A two-dimensional exciton near a dielectric interface in a magnetic field

At the distance d = 0.25 begins a medium with 1/3 times the permittivity, so v = 1/r + 0.5/√(r² + 0.25). In excitonic units the relative motion in the continuum plane has H = −½∇² + V, with V = −v + 0.005r² for equal masses and zero pseudomomentum in a field B = 0.2. Enclose E, the lowest level with angular momentum m = 2.

Bounds are rounded outwards (lower ones down, upper ones up), and coefficients so as to lower each tangent and raise the parabola. Gaps and percentages come from the printed numbers.

On radial functions, with measure r dr, H = −½(d²/dr² + (1/r)d/dr) + 2/r² + V. Near 0, v ≈ 1/r + 1, and far out v ≈ 1.5/r − 0.0625/r³. Since V ≥ −1.5/r, the Coulomb level with no nodes, n = 5/2, gives E ≥ −1.5²/(2·2.5²) = −9/50. V is convex in 1/r, so it lies above its tangent at r = 3.3, 0.1599 − 1.843/r. Hence E ≥ 0.1599 − 1.843²/(2·2.5²) ≥ −0.1119. V is concave in r², so it lies below the parabola −0.5465 + 0.01581r² that touches at r = 4.1. Its frequency is ω = √0.03162, so E ≤ −0.5465 + 3ω ≤ −0.013.

The positive function ψ = r² (r + 24)^(43.2) exp(−2.33r) has
  Hψ/ψ = V − 2.71445 + 1.325/r + 105.156/(r + 24) − 911.52/(r + 24)².
Interval arithmetic shows that this exceeds −0.086 everywhere, so by Barta's theorem E does too.
Some values, each from the unrounded v:
r | r·v | V | tangent | parabola | Hψ/ψ
0.1 | 1.10 | −11.0 | −18.3 | −0.546 | 2.35
0.4 | 1.31 | −3.28 | −4.45 | −0.544 | 0.0966
0.9 | 1.44 | −1.59 | −1.89 | −0.534 | −0.0820
2 | 1.49 | −0.723 | −0.762 | −0.483 | −0.0784
3 | 1.49 | −0.453 | −0.454 | −0.404 | −0.0812
4 | 1.50 | −0.294 | −0.301 | −0.294 | −0.0843
6 | 1.50 | −0.0697 | −0.147 | 0.0227 | −0.0709
9 | 1.50 | 0.238 | −0.0449 | 0.734 | 0.0207
20 | 1.50 | 1.93 | 0.0678 | 5.78 | 1.20

Temple's E ≥ ⟨H⟩ − variance/(ρ − ⟨H⟩) needs a floor ρ under all but one level of m = 2. The tangent at r = 4.7, with n = 7/2, gives 0.3301 − 2.53²/(2·3.5²) ≥ 0.0688. That is used as ρ. The trial φ = r² (1 + 0.56r)exp(−0.96r) has Hφ = r² (0.8608 − 0.258048r)exp(−0.96r) + (V + 1/r)φ, so ⟨H⟩ ≈ 0.2971 − 0.4584 + 0.0832 = −0.0781, the first term being kinetic, with variance 7.346e-4. Subtracting 7.346e-4/0.1469 gives E ≥ −0.0832.

Lehmann's and Ritz's bounds from r² (1 + (α − 0.4)r)exp(−αr), with a geometric sequence of α chosen afresh in each row. The moments (uncertified) are Ritz's, and the variance is that of the mixture with the highest Temple bound. Gaps are relative to the last ⟨v⟩.
functions | first α | ratio | ⟨r⟩ | ⟨v⟩ | variance | lower | upper | gap/⟨v⟩ | seconds, given the α
1 | 0.96 | – | 3.81 | 0.458 | 7.3e-4 | −0.0832 | −0.0781 | 0.011 | 0.004
2 | 0.75 | 1.2 | 3.70 | 0.468 | 2.2e-4 | −0.0810 | −0.0794 | 0.0035 | 0.005
3 | 0.75 | 1.3 | 3.71 | 0.464 | 1.8e-4 | −0.0808 | −0.0796 | 0.0026 | 0.006
5 | 0.7 | 1.2 | 3.71 | 0.463 | 4.6e-6 | −0.079838 | −0.079808 | 6.5e-5 | 0.009
8 | 0.6 | 1.2 | 3.71 | 0.463 | 4.0e-7 | −0.0798140 | −0.0798112 | 6.0e-6 | 0.01
12 | 0.4 | 1.2 | 3.71 | 0.463 | 6.4e-8 | −0.07981189 | −0.07981146 | 9.3e-7 | 0.02
17 | 0.3 | 1.2 | 3.71 | 0.463 | 1.7e-9 | −0.079811502 | −0.079811490 | 2.6e-8 | 0.02

So −0.079811502 ≤ E ≤ −0.079811490. Half of the variance comes from r < 7.8 with one function, and from r < 16 with 17. Relative to ⟨v⟩, the earlier lower bounds fall short of the best upper one by 22% (Coulomb), 6.9% (tangent) and 1.3% (Barta).

Varying d:
d | tangent | parabola | lower | upper
0.0875 | −0.1133 | −0.0138 | −0.08259 | −0.08257
0.175 | −0.1128 | −0.0134 | −0.08137 | −0.08135
0.25 | −0.1119 | −0.013 | −0.07982 | −0.07981
0.35 | −0.1105 | −0.0122 | −0.07721 | −0.07720
0.7 | −0.1023 | −0.0073 | −0.06560 | −0.06558